Ising triangular-lattice fragment of six spins with a mode that stretches one bond and shortens another

With Pauli matrices X, Y, Z, and no cut-off on the quanta, whose energy is the unit,
H = h + a†a + gV(a + a†), g = 0.5,
h = 0.5(X₁ + X₂ + X₃ + X₄ + X₅ + X₆) − 0.5(Z₁Z₂ + Z₁Z₃ + Z₂Z₃ + Z₃Z₄ + Z₄Z₅ + Z₄Z₆ + Z₅Z₆),
V = −Z₁Z₃ + Z₃Z₄.
Enclose the lowest energy E.

Bounds are rounded outwards (lower ones down, upper ones up). Gaps come from the printed numbers.

h has the lowest level −4.237. With |A|² = A†A, dropping |a + gV|² leaves h − 0.25V² ≥ −4.575, where
V² = 2 − 2Z₁Z₄.
The bound ignores the commutators
C = [h, V] = i(Y₁Z₃ + Z₁Y₃ − Y₃Z₄ − Z₃Y₄),
D = [V, C] = −2(X₁ + X₄) − 4X₃ + 4Z₁X₃Z₄,
C†C = 4 + 2(X₁X₃ − Y₁Y₄ − Z₁Z₄ + X₃X₄).

Eigenstates have ⟨[H, Va]⟩ = ⟨(C − V)a − gV²⟩ = 0. Adding cg times this and its adjoint turns the square into |a + g(1 − c)V − gcC|², and leaves h − g²[(1 + c²)V² − c(1 − c)D + c²C†C]. Its lowest level, a lower bound on E for any c, is at least −4.453 at c = 0.1, −4.423 at 0.15, −4.411 at 0.2, −4.418 at 0.25 and −4.442 at 0.3 (near the best of eleven values tried, 30 ms in all). For c = 0.2 the operator is
h − 0.26V² + 0.04D − 0.01C†C = −0.56 + 0.42(X₁ + X₄) + 0.5(X₂ + X₅ + X₆) + 0.34X₃ − 0.5(Z₁Z₂ + Z₁Z₃ + Z₂Z₃ + Z₃Z₄ + Z₄Z₅ + Z₄Z₆ + Z₅Z₆) − 0.02(X₁X₃ − Y₁Y₄ + X₃X₄) + 0.54Z₁Z₄ + 0.16Z₁X₃Z₄.

The adiabatic bound works with the coordinate q = (a + a†)/2 instead. The zero-point energy of an oscillator of frequency κ gives a†a ≥ (1 − κ²)q² − (1 − κ)/2, and what is left can be minimized at each q. The lowest level of h + qV is concave in q, so it lies above its chords, and its slope is at most 2 in size. At q = −1.2, −1, …, 1.2 it is at least −4.997, −4.715, −4.501, −4.365, −4.288, −4.25, −4.237, −4.252, −4.314, −4.48, −4.765, −5.105, −5.468. With κ = 0.35 the worst piece is −4.237 − 0.075q + 0.8775q² − 0.325, at q ≈ 0.043, so E ≥ −4.564. A finer and wider grid gives −4.562 at κ = 0.35, and a coherent state at q = 0 gives E ≤ −4.236.

Ritz gives −4.301 with 1 quantum, −4.325 with 2, −4.33886 with 4 and −4.3397366 with 8. From below, E ≥ x if every 64×64 pivot Fₙ = h + n − x − (n + 1)g²VFₙ₊₁⁻¹V is positive, where a completed square shows Fₙ ≥ n/2 for large n. With that and Ritz at 17 quanta, E is in [−4.3397371, −4.3397370] (0.1 s). Relative to the shift from h's level (≈ 0.103) the gaps are 228% (square), 69% (commutator) and 216% (adiabatic).

uncertified means | h | V² | D | C†C
lowest level at c = 0 | −3.99 | 2.33 | 6.71 | 6.29
at c = 0.2 | −4.07 | 1.94 | 5.50 | 5.78
Ritz state, with ⟨a†a⟩ ≈ 0.16 | −4.03 | 1.61 | 4.02 | 5.33

As g varies, with the lower bounds on the left:
g | square | commutator (c) | adiabatic (κ) | E | coherent state
0.125 | −4.248 | −4.243 (0.2) | −4.252 (0.97) | [−4.241, −4.240] | −4.236
0.25 | −4.286 | −4.262 (0.2) | −4.297 (0.88) | [−4.252, −4.251] | −4.236
0.375 | −4.373 | −4.305 (0.2) | −4.387 (0.7) | [−4.276, −4.275] | −4.236
0.5 | −4.575 | −4.411 (0.2) | −4.562 (0.35) | [−4.340, −4.339] | −4.236
0.75 | −5.575 | −5.307 (0.1) | −5.705 (0.1) | [−5.247, −5.246] | −5.232
1 | −7.239 | −6.984 (0.05) | −7.421 (0.05) | [−6.940, −6.939] | −6.935